Frustrating spins 2 and 5/2 on a doubly bridged pair of triangles

Sites 1, 6 have spin s = 2; sites 2, 3, 4, 5 have spin s = 5/2. H = Σ J Sᵢ·Sⱼ over 8 bonds:
J = 1 on 1–2, 1–3, 4–6, 5–6
J = −1 on 2–5, 3–4
J = x on 2–3, 4–5
As x rises from 0, bound the first point x* at which the ground state's total spin changes.

Bounds are rounded outwards (lower ones down, upper ones up), and the intercepts and slopes of the states' lines are rounded up. Percentages come from the printed bounds.

Write H = A + xB. For x ≤ 0, Lieb–Mattis applies to the sublattices {1,6} and {2,3,4,5}, of spins 2×2 = 4 and 4×5/2 = 10, so S = 6. Let E be the lowest energy with S = 6, and F that of the other 14 sectors. Certified diagonalization (0.2 s) gives, at x = 0:
S | multiplets | energy ≥ | slope ⟨B⟩ ≤
2 | 381 | −27.258 | −4.372
3 | 454 | −29.310 | −0.932
4 | 470 | −31.364 | 3.025
5 | 435 | −33.422 | 7.500
6 | 365 | −35.483 | 12.500
7 | 280 | −31.793 | 12.500
8 | 196 | −27.636 | 12.500
9 | 124 | −22.981 | 12.500
The 7 sectors left out have energy ≥ −25.211.

Split B into solvable pieces:
  S₂·S₃ ≥ −(5/2)×(5/2 + 1) = −8.75; likewise S₄·S₅
So B ≥ −2×8.75 = −17.5. By Weyl, F ≥ −33.422 − 17.5x while E's state at x = 0 gives E ≤ −35.482 + 12.5x, so x* ≥ 2.06/30 ≥ 0.0686.

E and F are concave, so they lie above their chords and below their states' lines ⟨A⟩ + x⟨B⟩. The spin holds while one of E's lines is under F's chords, and has changed once one of F's lines is under E's chords. A coarse scan first finds the spin changed at x = 0.5, so start there.
x = 0.5: E ≥ −29.233 with line −35.481 + 12.5x, and F ≥ −29.87 (S = 4) with line −31.349 + 2.96x.
  −35.482 + 12.5x minus F's chord is −2.06 at 0 and 0.638 at 0.5, so x* ≥ 0.5×2.06/2.698 ≥ 0.381.
  S = 5's line from x = 0, −33.421 + 7.5x, minus E's chord is 2.062 at 0 and −0.438 at 0.5, so x* ≤ 0.5×2.062/2.5 ≤ 0.413.
x = 0.4: E ≥ −30.483 with line −35.481 + 12.5x, and F ≥ −30.422 (S = 5) with line −33.421 + 7.499x.
  [0, 0.4] is safe: at worst, at 0.4, −30.482 < −30.422.
  −35.482 + 12.5x minus F's chord is −0.06 at 0.4 and 0.638 at 0.5, so x* ≥ 0.4 + 0.1×0.06/0.698 ≥ 0.4085.
  −33.421 + 7.499x minus E's chord is 0.0616 at 0.4 and −0.4385 at 0.5, so x* ≤ 0.4 + 0.1×0.0616/0.5001 ≤ 0.4124.
x = 0.415: E ≥ −30.2947 with line −35.4819 + 12.4996x, and F ≥ −30.3094 (S = 5) with line −33.4212 + 7.4988x.
  −35.4819 + 12.4996x minus F's chord is −0.06006 at 0.4 and 0.014834 at 0.415, so x* ≥ 0.4 + 0.015×0.06006/0.074894 ≥ 0.4120.
  −33.4212 + 7.4988x minus E's chord is 0.06132 at 0.4 and −0.014498 at 0.415, so x* ≤ 0.4 + 0.015×0.06132/0.075818 ≤ 0.4122.

So 0.4120 ≤ x* ≤ 0.4122. The width is 0.049% of the lower end, and Weyl's bound reached 17% of that end. To first order in x, S = 5 would cross at (−33.422 + 35.483)/(12.5 − 7.5) ≈ 0.412. Classical spins start to cant near 0.400. Further diagonalization finds a ground state with S = 5 at x = 0.413; S = 4 at x = 0.5; S = 0 at x = 1; S = 1 at x = 1.5; S = 2 at x = 2; S = 3 at x = 3; S = 0 at x = 5 and 10.